Two strictly correlated electrons in a dome-shaped cloud with a dome-shaped core

In continuous three-dimensional space, two electrons have a density ρ that is the sum of a part ∝ (1 − r²/4)² for r < 2, holding 0.25, and a part ∝ (1 − r²/100) for r < 10, holding 1.75. Pairs at distance d repel with w = exp(−d/2)/d. V is the least mean repulsion of any plan, a joint distribution of the two positions with density ρ.

Bounds on the repulsion are rounded outwards (lower ones down, upper ones up). Gaps come from the printed numbers.

The distance is at most r₁ + r₂, with equality on opposite sides of the centre. Its mean is therefore at most ∫rρ = 0.25·1.09375 + 1.75·6.25 = 1435/128, and as w is falling and convex, V ≥ w(∫rρ) ≥ 0.000328. Convexity also makes it best to match small radii with large ones, since swapping partners brings two distances closer together whenever one pair has both larger radii. With N(r) the mean number within r, the optimal plan has N(r₁) = t and N(r₂) = 2 − t, for t uniform in (0, 1). The two radii meet at r = 6.03.

To bound its energy, cut t into K equal slices. Since w is convex, a pair's mean repulsion in a slice is at least w at its mean distance (Jensen), and at most the chord of w there, drawn across all distances that the positions' ranges allow (w at the least, if they are unbounded). For K = 5, with the chords from unrounded radii:
t | inner radius | outer radius | mean distance | repulsion ≥ | ≤
0 to 0.2 | 0 to 1.38 | 8.61 to 10.0 | 0.9465 + 9.102 | 0.000654 | 0.000909
0.2 to 0.4 | 1.38 to 3.32 | 7.90 to 8.61 | 2.2756 + 8.2437 | 0.000494 | 0.000655
0.4 to 0.6 | 3.32 to 4.50 | 7.28 to 7.90 | 3.959 + 7.586 | 0.000269 | 0.000310
0.6 to 0.8 | 4.50 to 5.33 | 6.66 to 7.28 | 4.93 + 6.97 | 0.000218 | 0.000240
0.8 to 1 | 5.33 to 6.03 | 6.03 to 6.66 | 5.69 + 6.35 | 0.000201 | 0.000218

Averaging over the slices, with the last upper bound standing for V in gap/V:
K | V ≥ | V ≤ | gap/V | time
1 | 0.000328 | 0.003931 | 970% | <0.01 s
2 | 0.000357 | 0.001002 | 174% | <0.01 s
5 | 0.0003672 | 0.0004664 | 27% | <0.01 s
20 | 0.0003713 | 0.0003783 | 1.9% | 0.02 s
100 | 0.00037157 | 0.00037192 | 0.094% | 0.08 s
500 | 0.0003715855 | 0.0003716039 | 0.0050% | 0.4 s

The dual certificate is the Kantorovich potential u, with u′(r) = w′(r + f), where f is the partner's radius, and u(∞) = 0. Then u(r₁) + u(r₂) − w(d) is greatest on the plan, where it equals 0.003168, so V = ∫ρu − 0.003168. Uncertified values:
r | N(r) | f | w(r + f) | u(r) | u(f)
0.42 | 0.010 | 9.72 | 0.000620 | 0.003008 | 0.000780
0.75 | 0.050 | 9.346 | 0.000636 | 0.002884 | 0.000920
1.2 | 0.155 | 8.796 | 0.000675 | 0.002707 | 0.001136
2.3 | 0.302 | 8.233 | 0.000490 | 0.002303 | 0.001355
3.7 | 0.453 | 7.73 | 0.000288 | 0.001994 | 0.001462
4.5 | 0.600 | 7.2755 | 0.000236 | 0.001873 | 0.001531
5.1 | 0.740 | 6.85 | 0.000213 | 0.001794 | 0.001586
5.7 | 0.902 | 6.35 | 0.000201 | 0.001722 | 0.001647
6.2 | 1.052 | 5.856 | 0.000200 | 0.001664 | 0.001704
7 | 1.309 | 4.90 | 0.000219 | 0.001567 | 0.001819
7.9 | 1.599 | 3.329 | 0.000325 | 0.001432 | 0.002061
8.8 | 1.846 | 1.196 | 0.000675 | 0.001135 | 0.002709